A one-dimensional cluster ABCD with contact forces

The real line holds one particle A of mass 4, one particle B of mass 2, one particle C of mass 5 and one particle D of mass 2. H = Σpᵢ²/2mᵢ + Σgᵢⱼδ(xᵢ − xⱼ) over six pairs (ħ = 1), where g(AB) = −3, g(AC) = 0, g(AD) = −1, g(BC) = −1, g(BD) = −4 and g(CD) = −4. Is ABCD stable, and where is the bottom E of its spectrum?

Decimal bounds, including those on the margin of stability, are rounded outwards (lower ones down, upper ones up). Percentages come from the printed bounds.

A pair of reduced mass μ has the cusp exp(−κ|x|), with κ = −μg: κ(AB) = 3 × 4/3 = 4, κ(AC) = 0 × 20/9 = 0, κ(AD) = 1 × 4/3 = 4/3, κ(BC) = 1 × 10/7 = 10/7, κ(BD) = 4 × 1 = 4 and κ(CD) = 4 × 10/7 = 40/7. So AB is bound at −½ × 4 × 3 = −6, AD is bound at −½ × 4/3 × 1 = −2/3, BC is bound at −½ × 10/7 × 1 = −5/7, BD is bound at −½ × 4 × 4 = −8 and CD is bound at −½ × 40/7 × 4 = −80/7.

Hall–Post: the internal kinetic energy is the sum of the pairs' relative ones with weights (mᵢ + mⱼ)/13, and each weight divides that pair's energy. That gives E ≥ −6/(6/13) − (2/3)/(6/13) − (5/7)/(7/13) − 8/(4/13) − (80/7)/(7/13) = −27781/441 ≥ −62.9955.

Barta: E is at least the least Hψ/ψ of any positive ψ. The product ψ of the six cusps cancels every δ, and decays in each gap at the rate a = Σκ of the pairs spanning it. With vᵢ = −∂ᵢ ln ψ/mᵢ, the twelve orderings up to reflection have
ordering | a | v | Hψ/ψ = −Σ½mv² | probability, rounded to sum to 1
ABCD | 16/3, 142/21, 232/21 | −4/3, −5/7, −6/7, 116/21 | −5353/147 | 0.1245
ABDC | 16/3, 142/21, 50/7 | −4/3, −5/7, −4/21, 10/7 | −451/49 | 0.1926
ACBD | 16/3, 262/21, 232/21 | −4/3, −10/7, 5/7, 116/21 | −5833/147 | 0.0675
ACDB | 16/3, 262/21, 66/7 | −4/3, −10/7, 32/21, 33/7 | −1627/49 | 0.0791
ADBC | 16/3, 96/7, 50/7 | −4/3, −88/21, 23/7, 10/7 | −5441/147 | 0.0950
ADCB | 16/3, 96/7, 66/7 | −4/3, −88/21, 6/7, 33/7 | −6641/147 | 0.0719
BACD | 66/7, 142/21, 232/21 | −33/7, 2/3, −6/7, 116/21 | −8153/147 | 0.0704
BADC | 66/7, 142/21, 50/7 | −33/7, 2/3, −4/21, 10/7 | −4153/147 | 0.1090
BCAD | 66/7, 96/7, 232/21 | −33/7, −6/7, 2/3, 116/21 | −8153/147 | 0.0347
BDAC | 66/7, 262/21, 50/7 | −33/7, −32/21, 4/3, 10/7 | −1627/49 | 0.0591
CABD | 50/7, 262/21, 232/21 | −10/7, −4/3, 5/7, 116/21 | −5833/147 | 0.0504
CBAD | 50/7, 96/7, 232/21 | −10/7, −23/7, 2/3, 116/21 | −6953/147 | 0.0458
The least value, in BACD and BCAD, proves E ≥ −8153/147 ≥ −55.4626. The probabilities go as 1/Πa, and averaging with their unrounded values gives E ≤ −33.4156.

The v need not be a gradient. Squaring ∂ᵢ + mᵢvᵢ proves E ≥ −max Σ½mv² whenever the separation speeds of two neighbours, before and after their exchange, add up to at least −2g: 6 for AB, 0 for AC, 2 for AD, 2 for BC, 8 for BD and 8 for CD. The optimum rounds to this, with v reversed and negated in mirror images.
ordering | v | Σ½mv²
ABCD | −2.11, −0.47, −0.22, 5.21 | 36.3902
ABDC | −2.74, −1.55, 0.18, 2.75 | 36.35635
ACBD | −1.33, −1.27, 0.48, 5.35 | 36.42295
ACDB | −1.38, −1.53, 1.73, 4.86 | 36.27355
ADBC | −1.92, −3.58, 2.69, 1.88 | 36.2613
ADCB | −1.55, −3.62, 1.12, 3.93 | 36.4903
BACD | −3.9, 0.46, −0.6, 4.46 | 36.4248
BADC | −4.83, −0.02, −0.7, 2.24 | 36.3637
BCAD | −3.83, −0.62, 0.44, 4.51 | 36.3572
BDAC | −5.05, −1.34, 1.34, 1.49 | 36.43955
CABD | −1.33, −1.39, 0.92, 5.21 | 36.27695
CBAD | −1.52, −2.73, 0.96, 4.62 | 36.4165
In BACD, for instance, BA has 4.36 + 1.64 = 6 with ABCD, AC has −1.06 + 1.06 = 0 with BCAD and CD has 5.06 + 2.94 = 8 with BADC. Hence E ≥ −36.4903.

For an upper bound, let the rate in a gap depend freely on the two groups that it separates: a = 7.1 for A–BCD, 9.1 for B–ACD, 9.3 for C–ABD, 10.3 for D–ABC, 8.9 for AB–CD, 12.7 for AC–BD and 14.1 for AD–BC.
ordering | probability | v | Σ½mv² | contacts Σga
ABCD | 0.1140 | −1.775, −0.9, −0.28, 5.15 | 33.83 | −21.3 − 8.9 − 41.2 = −71.4
ABDC | 0.1262 | −1.775, −0.9, −0.2, 1.86 | 15.80 | −21.3 − 35.6 − 37.2 = −94.1
ACBD | 0.0799 | −1.775, −1.12, 1.2, 5.15 | 37.40 | −12.7 − 41.2 = −53.9
ACDB | 0.0904 | −1.775, −1.12, 1.8, 4.55 | 33.38 | −50.8 − 36.4 = −87.2
ADBC | 0.0797 | −1.775, −3.5, 2.4, 1.86 | 32.96 | −7.1 − 56.4 − 9.3 = −72.8
ADCB | 0.0814 | −1.775, −3.5, 1, 4.55 | 41.75 | −7.1 − 56.4 − 9.1 = −72.6
BACD | 0.0889 | −4.55, 0.05, −0.28, 5.15 | 47.43 | −27.3 − 41.2 = −68.5
BADC | 0.0985 | −4.55, 0.05, −0.2, 1.86 | 29.40 | −27.3 − 8.9 − 37.2 = −73.4
BCAD | 0.0561 | −4.55, −1, 0.95, 5.15 | 51.53 | −9.1 − 10.3 = −19.4
BDAC | 0.0690 | −4.55, −1.8, 0.85, 1.86 | 34.04 | −36.4 − 12.7 = −49.1
CABD | 0.0610 | −1.86, −0.85, 1.2, 5.15 | 38.06 | −38.1 − 41.2 = −79.3
CBAD | 0.0549 | −1.86, −2.4, 0.95, 5.15 | 42.74 | −9.3 − 42.3 − 10.3 = −61.9
The unrounded entries give E ≤ −35.0451, and sums of 3, 8 and 24 such functions give −35.1366, −35.4064 and −35.5319 (1.2 s).

Against E ≤ −35.5319, relative gaps are 77% for Hall–Post, 56% for Barta and 2.4% for the unrounded v, whose bound is −36.3756 (30 ms). Uncertified, the optimum's multipliers (and the trial state) give probability 0.106 (0.111) to ABCD, 0.080 (0.110) to ABDC and 0.114 (0.096) to BACD, the trial state's three likeliest orderings, while ⟨δ⟩ is 5.19 (5.05) for AB, 3.29 (3.75) for AC, 4.08 (4.05) for AD, 4.38 (4.49) for BC, 5.48 (5.28) for BD and 6.70 (6.56) for CD.

The same bound on the fragments gives thresholds of at least −24.6999 for A + BCD, at least −18.1242 for C + ABD, −122/7 for AB + CD, at least −12.6075 for B + ACD, −8 for AC + BD, at least −7.1991 for D + ABC and −29/21 for AD + BC. So ABCD is stable, by at least 10.8320, or about 30% of |E|.